Closed-walk bounds for the Γ-matrix Kitaev model on a four-coordinated cubic net, K = (1, 1)

Spins 3/2, each with five anticommuting Hermitian matrices Γ that square to 1, sit on an infinite four-coordinated cubic net. Its 3D cell has twelve sites (A1 to A12), and A3(0,−1,0) is A3 shifted by (0,−1,0) cells. Each cell's 24 bonds form two symmetry classes:
class 1, K₁ = 1: A1–A2, A1–A3(0,−1,0), A2–A3, A4–A7, A4–A9(−1,0,0), A5–A8, A5–A10, A6–A11, A6–A12(0,0,1), A7–A9, A8–A10(−1,−1,−1), A11–A12 (making chains)
class 2, K₂ = 1: A1–A5, A1–A5(−1,0,−1), A2–A6, A2–A6(0,−1,−1), A3–A4, A3–A4(1,1,0), A7–A11, A7–A11(1,0,1), A8–A9, A8–A9(0,−1,−1), A10–A12(2,0,1), A10–A12(1,−1,1) (making chains)
A site uses a different Γ for each of its bonds in H = Σ K ΓᵢΓⱼ. Bound the ground-state energy per site, e, without assuming a flux sector.

Bounds are rounded outwards (lower ones down, upper ones up), and any percentage after “over” down. Gaps come from the printed bounds.

Kitaev's mapping turns H into free Majorana fermions with conserved bond signs uᵢⱼ = −uⱼᵢ = ±1. For the best signs, e = −⟨|ε|⟩/2, averaged over the eigenvalues ε of Mᵢⱼ = iKuᵢⱼ. Row sums show |ε| ≤ 4. The moments μₙ = ⟨εⁿ⟩ count closed walks, and odd loops cancel against their reverses. Let w₁, w₂, w₃, w₄, w₅ be the mean product of iu around these loops, from −1 (π flux) to 1:
w₁: A2–A3–A4–A7–A11–A6, four hexagons a cell
w₂: A1–A2–A3–A4–A7–A9–A8–A5, twelve octagons a cell
w₃: A1–A2–A3–A4–A7–A9–A4(1,0,0)–A3(0,−1,0), six octagons a cell
w₄: A1–A2–A6–A11–A7(−1,0,−1)–A9(−1,0,−1)–A8(−1,0,−1)–A5(−1,0,−1), six octagons a cell
w₅: A1–A2–A6–A11–A7–A9–A8–A5, six octagons a cell
With ΣK² = 4 at A1,
  μ₂ = 4
  μ₄ = 28
  μ₆ = 232 + 4w₁
  μ₈ = 2092 + 96w₁ + 16w₂ + 8w₃ + 8w₄ + 8w₅
  μ₁₀ = 19864 + 1620w₁ + 480w₂ + 240w₃ + 240w₄ + 240w₅ + 160v
where −1 ≤ v ≤ 1 averages the 96 further loops a cell that 10 steps can trace.

Cauchy–Schwarz gives e ≥ −√μ₂/2 ≥ −1.0000. An even polynomial that touches t = |ε| from above at 1 and 3 uses more:
  171 + 235t² − 23t⁴ + t⁶ − 384t = (t − 1)²(t − 3)²(19 + 8t + t²) ≥ 0.
Averaging gives 384⟨|ε|⟩ ≤ 699 + 4w₁, which is at most 703, at w₁ = 1. So e ≥ −703/768 > −0.9154.

For a trial sector, take u = 1 along each bond as listed, but −1 on A5–A10, A1–A5, A2–A6(0,−1,−1), A7–A11 and A8–A9, repeated in every cell. Then w₁ = 1, w₂ = −1, w₃ = −1, w₄ = −1 and w₅ = −1, and this sector has μ₄ = 28 and μ₆ = 236. Hölder's inequality gives e ≤ −√(μ₂³/μ₄)/2 ≤ −0.7559, and polynomials under |ε| of degree 8, 12 and 32 give −0.8451, −0.8629 and −0.8850. An uncertified band sum is −0.8873.

Any even polynomial above |ε| on [0, 4] bounds e from below once every loop is given its worst flux. A linear program picks one of each degree, and Sturm's theorem checks it. An entry keeps the bound of an earlier polynomial, of the same or a lower degree, where that is higher. The last two columns describe the uncertified optimum, and like the gap they use the loop relations.
degree | loop types | e ≥ | with loop relations | relative gap to −0.8850 | touches at t | w₁, w₂, w₃, w₄
2 | 0 | −1.0000 | −1.0000 | 13% | 2.0 | –
4 | 0 | −0.9533 | −0.9533 | 7.7% | 1.7, 4.0 | –
6 | 1 | −0.9110 | −0.9110 | 2.9% | 1.2, 3.0 | 1
8 | 5 | −0.9064 | −0.9064 | 2.4% | 1.2, 2.9, 4.0 | 1, −1, −1, −1
10 | 10 | −0.9007 | −0.8977 | 1.4% | 0.9, 2.2, 3.1 | 1, −1, −1, −1
12 | 49 | −0.9007 | −0.8956 | 1.2% | 0.9, 2.0, 3.1, 4.0 | 1, −1, −1, −1
14 | 227 | −0.9007 | −0.8920 | 0.79% | 0.8, 1.9, 2.9, 3.3 | 0.81, −0.72, −0.72, −0.72
The 3974 loop relations at degree 14 are among the linear inequalities that follow when two loops' signs fix that of a third.

The best lower bound is the table's entry for degree 14 with loop relations, from a separate polynomial that isn't printed. So −0.8920 ≤ e ≤ −0.8850. At degree 14 with the loop relations, w₁ ≤ −0.79 would force e ≥ −0.8849, so over 10% of those hexagons have zero flux. The 0.007 between the bounds is too wide for this energy argument to fix the sign of w₁, w₂ or w₃. Only w₁, w₂ and w₃ were tested in this way.